Sharing the field among bonds: the XYZ model in a field on an infinite decorated chain of three sites per cell

Each site has a spin ½ with Pauli matrices X, Y, Z, and a string is a product of these. H is the sum of h over all shifts of the site numbers by multiples of 3. Enclose the ground-state energy per cell, e₀, for
  (a) h = −4X₁X₂ − Y₁Y₂ − 2X₂X₃ + Y₂Y₃ + 2Z₂Z₃ − 5X₃X₅ − 2Y₃Y₅ − Z₃Z₅ − 8X₃X₆ − 2Y₃Y₆ − 2Z₁ − 6Z₂ − 12Z₃
  (b) h = −4X₁X₂ − Y₁Y₂ − 7X₂X₃ − Y₂Y₃ + Z₂Z₃ − 4X₃X₅ − Y₃Y₅ − 3X₃X₆ + Z₃Z₆ − 2Z₁ − 8Z₂ − 10Z₃
  (c) h = −8X₁X₂ − 3Y₁Y₂ + Z₁Z₂ − 7X₂X₃ − 2Y₂Y₃ + 2Z₂Z₃ − 7X₃X₅ − 2Y₃Y₅ + 2Z₃Z₅ − 19X₃X₆ − 9Y₃Y₆ − Z₃Z₆ − 6Z₁ − 18Z₂ − 36Z₃
  (d) h = −5X₁X₂ + Y₁Y₂ − 2X₂X₃ + Y₂Y₃ − 2X₃X₅ − 2Y₃Y₅ − 2X₃X₆ − 2Y₃Y₆ − Z₃Z₆ − 8Z₁ − 8Z₂ − 2Z₃

Bounds are rounded outwards (lower ones down, upper ones up). Percentages come from the rounded numbers as printed.

(a) Giving each term its own lowest eigenvalue, e₀ ≥ −48. On one bond, ZZ = q = ±1 is conserved, so YY = −qXX and the second Z is q times the first. That leaves two anticommuting strings, so xXX + yYY + zZZ with fields −b and −b′ has the lowest level qz − √((x − qy)² + (b + qb′)²), listed below for q = 1 and then −1. Each site's field may be divided among its bonds so as to raise the total. Split h, up to shifts, into the left sides of
  −4X₁X₂ − Y₁Y₂ − 2Z₁ − 2Z₂ ≥ min(−√(3² + 4²), −√(5² + 0²)) = −5
  −2X₂X₃ + Y₂Y₃ + 2Z₂Z₃ − 2Z₂ − 2Z₃ ≥ min(2 − √(3² + 4²), −2 − √(1² + 0²)) = −3
  −5X₃X₅ − 2Y₃Y₅ − Z₃Z₅ − 2Z₃ − 2Z₅ ≥ min(−1 − √(3² + 4²), 1 − √(7² + 0²)) = −6
  −8X₃X₆ − 2Y₃Y₆ − 4Z₃ − 4Z₆ ≥ min(−√(6² + 8²), −√(10² + 0²)) = −10
So e₀ ≥ −24.

Both values of q tie on every bond, as these fields are tuned to make a product state exact. With ⟨Z⟩ = 1/2 and ⟨X⟩ = √3/2 on every site, ⟨h⟩ = −19·(3/4) + 1/4 − 20·(1/2) = −24. The bounds meet, so e₀ = −24.

(b) Term by term, e₀ ≥ −43. Split h, up to shifts, into the left sides of
  −4X₁X₂ − Y₁Y₂ − 2Z₁ − 2Z₂ ≥ −5
  −7X₂X₃ − Y₂Y₃ + Z₂Z₃ − 4Z₂ − 4Z₃ ≥ min(1 − √(6² + 8²), −1 − √(8² + 0²)) = −9
  −4X₃X₅ − Y₃Y₅ − 2Z₃ − 2Z₅ ≥ −5
  −3X₃X₆ + Z₃Z₆ − 2Z₃ − 2Z₆ ≥ min(1 − √(3² + 4²), −1 − √(3² + 0²)) = −4
So e₀ ≥ −23.

With ⟨Z⟩ = 1/2 and ⟨X⟩ = √3/2 on every site, ⟨h⟩ = −18·(3/4) + 2·(1/4) − 20·(1/2) = −23. The bounds meet, so e₀ = −23.

(c) Term by term, e₀ ≥ −123. Split h, up to shifts, into the left sides of
  −8X₁X₂ − 3Y₁Y₂ + Z₁Z₂ − 6Z₁ − 6Z₂ ≥ min(1 − √(5² + 12²), −1 − √(11² + 0²)) = −12
  −7X₂X₃ − 2Y₂Y₃ + 2Z₂Z₃ − 6Z₂ − 6Z₃ ≥ min(2 − √(5² + 12²), −2 − √(9² + 0²)) = −11
  −7X₃X₅ − 2Y₃Y₅ + 2Z₃Z₅ − 6Z₃ − 6Z₅ ≥ −11
  −19X₃X₆ − 9Y₃Y₆ − Z₃Z₆ − 12Z₃ − 12Z₆ ≥ min(−1 − √(10² + 24²), 1 − √(28² + 0²)) = −27
So e₀ ≥ −61.

With ⟨Z⟩ = 2/3 and ⟨X⟩ = √5/3 on every site, ⟨h⟩ = −41·(5/9) + 4·(4/9) − 60·(2/3) = −61. The bounds meet, so e₀ = −61.

(d) Term by term, e₀ ≥ −36. Split h, up to shifts, into the left sides of
  −5X₁X₂ + Y₁Y₂ − 8Z₁ ≥ min(−√(6² + 8²), −√(4² + 8²)) = −10
  −2X₂X₃ + Y₂Y₃ − 4Z₂ + (1/2)Z₃ ≥ min(−√(3² + (7/2)²), −√(1² + (9/2)²)) = −√85/2
  −2X₃X₅ − 2Y₃Y₅ − Z₃ − 4Z₅ ≥ min(−√(0² + 5²), −√(4² + 3²)) = −5
  −2X₃X₆ − 2Y₃Y₆ − Z₃Z₆ − Z₃ − (1/2)Z₆ ≥ min(−1 − √(0² + (3/2)²), 1 − √(4² + (1/2)²)) = 1 − √65/2
So e₀ ≥ −14 − √65/2 − √85/2 ≥ −22.6410.

For an upper bound, take these blocks side by side (unnormalized, with Z = 1 on ↑), repeated every three sites:
  5|↑↑⟩ − |↑↓⟩ + |↓↓⟩ on sites 1 and 2, with ⟨Z₁⟩ = 25/27, ⟨X₂⟩ = ⟨Y₁Y₂⟩ = −10/27, ⟨Y₂⟩ = 0, ⟨Z₂⟩ = 23/27, ⟨X₁X₂⟩ = 10/27
  2|↑⟩ − |↓⟩ on site 3, with ⟨X₃⟩ = −4/5, ⟨Y₃⟩ = 0, ⟨Z₃⟩ = 3/5
A term's mean is the product of its parts' means in the blocks. This gives ⟨h⟩ = −5·(10/27) − 10/27 − 2·(−10/27)·(−4/5) − 2·(−4/5)·(−10/27) − 2·(−4/5)·(−4/5) − (3/5)·(3/5) − 8·(25/27) − 8·(23/27) − 2·(3/5) ≤ −20.4696.

Hence −22.6410 ≤ e₀ ≤ −20.4696, a gap of 11% of the trial energy's depth below the spectrum's mean (at 0). A ring of 12 sites gives −20.847 (uncertified).